Quantum Max Cut on a graph with 14 vertices and 26 edges

On 14 qubits, hᵢⱼ = (1 − SWAPᵢⱼ)/2 projects on a singlet. Bound the top eigenvalue λ of Σ hᵢⱼ over the 26 edges 1–2, 1–6, 2–3, 2–9, 2–12, 3–4, 3–8, 3–10, 3–13, 4–5, 4–9, 4–12, 5–6, 6–7, 6–11, 6–14, 7–8, 8–9, 8–12, 9–10, 9–12, 9–13, 10–11, 10–12, 12–13, 13–14.

Bounds are rounded outwards (lower ones down, upper ones up). Percentages come from the printed bounds, and the share of λ that the cut achieves is rounded down.

Any state's score bounds λ from below. A maximum cut, {1,3,5,7,9,11,12,14} | {2,4,6,8,10,13}, misses 9–12, and scores 25/2 as a product state. Singlets on the matching 1–6, 2–3, 4–5, 7–8, 9–12, 10–11, 13–14 leave 1/4 on the other edges, and score 7 + 19/4 = 11.75.

From above, a star of d edges has Σh ≤ (d+1)/2, so the positive parts of 2⟨h⟩ − 1 form a fractional matching. Its dual, yᵢ + yⱼ ≥ 1 with y = 1 on {2,4,6,8,10,12,13} (0 elsewhere), gives λ ≤ (26 + 7)/2 = 16.5.

Squares of Hermitian operators are nonnegative, and expand by h² = h and {hᵢⱼ, hᵢₖ} = (hᵢⱼ + hᵢₖ − hⱼₖ)/2. Images are under the 240 symmetries generated by (10 13)(11 14), (7 11)(8 10), (4 8)(5 7), (9 12) and (1 5)(2 4).
  (5 − 2(h₁,₂ + h₂,₃ + h₂,₉ + h₂,₁₂))² = 25 − 10(h₁,₂ + h₂,₃ + h₂,₉ + h₂,₁₂) − 2(h₁,₃ + h₁,₉ + h₁,₁₂ + h₃,₉ + h₃,₁₂ + h₉,₁₂), weight 3, 5 images
  (3 − (h₁,₆ + h₅,₆ + h₆,₇ + h₆,₁₁ + h₆,₁₄))² = 9 − 3(h₁,₆ + h₅,₆ + h₆,₇ + h₆,₁₁ + h₆,₁₄) − 0.5(h₁,₅ + h₁,₇ + h₁,₁₁ + h₁,₁₄ + h₅,₇ + h₅,₁₁ + h₅,₁₄ + h₇,₁₁ + h₇,₁₄ + h₁₁,₁₄), weight 10
The weighted sum is ≥ 0, with constant 5×3×25 + 10×9 = 465. Dropping non-edges, each coefficient of −h should reach 30:
  1–2, 4–5, 7–8, 10–11, 13–14: 3×10 = 30
  1–6, 5–6, 6–7, 6–11, 6–14: 10×3 = 30
  2–3, 3–4, 3–8, 3–10, 3–13: 3×10 = 30
  10 edges like 2–9: 3×10 = 30
  9–12: 5×3×2 = 30
So λ ≤ 465/30 = 15.5.

Diagonalization certifies 14.9297 ≤ λ ≤ 14.9298. Measured from the lower end, the stars are 11% off and these squares 3.8%. At level k of a hierarchy, a semidefinite program finds the best sum of squares of degree-k polynomials in Paulis or swaps:
  Pauli level 1 (14 moments): λ ≤ 24.5001, 64% off
  swap level 1 (120 moments): λ ≤ 15.0567, 0.85% off
  Pauli level 2 (120 moments, 0.1 s): λ ≤ 14.9735, 0.29% off

Uncertified ⟨h⟩ at swap level 1 (in brackets, the top eigenstate), for one edge of each symmetry class: 0.68 (0.67) on 1–2, 0.59 (0.58) on 1–6, 0.58 (0.58) on 2–3, 0.58 (0.58) on 2–9, 0.00 (0.00) on 9–12.

Total spin 7 scores 0. For each lower total spin S, the top eigenvalue, and its bound from swap level 1 with ⟨hS²⟩ = S(S+1)⟨h⟩ imposed:
  S = 6, irrep [13,1], dimension 14 − 1 = 13: x/2 ≈ 4.246, where x³ − 16x² + 72x − 70 = 0; bound 4.247
  S = 5, irrep [12,2], dimension 91 − 14 = 77: 7.596; bound 7.712
  S = 4, irrep [11,3], dimension 364 − 91 = 273: 10.596; bound 10.756
  S = 3, irrep [10,4], dimension 1001 − 364 = 637: 12.770; bound 12.931
  S = 2, irrep [9,5], dimension 2002 − 1001 = 1001: 14.023; bound 14.258
  S = 1, irrep [8,6], dimension 3003 − 2002 = 1001: 14.930; bound 15.049
  S = 0, irrep [7,7], dimension 3432 − 3003 = 429: 13.982; bound 14.225
Only S = 1 has a bound reaching λ.

By the printed squares alone, the cut achieves 12.5/15.5 ≥ 80.6% of λ.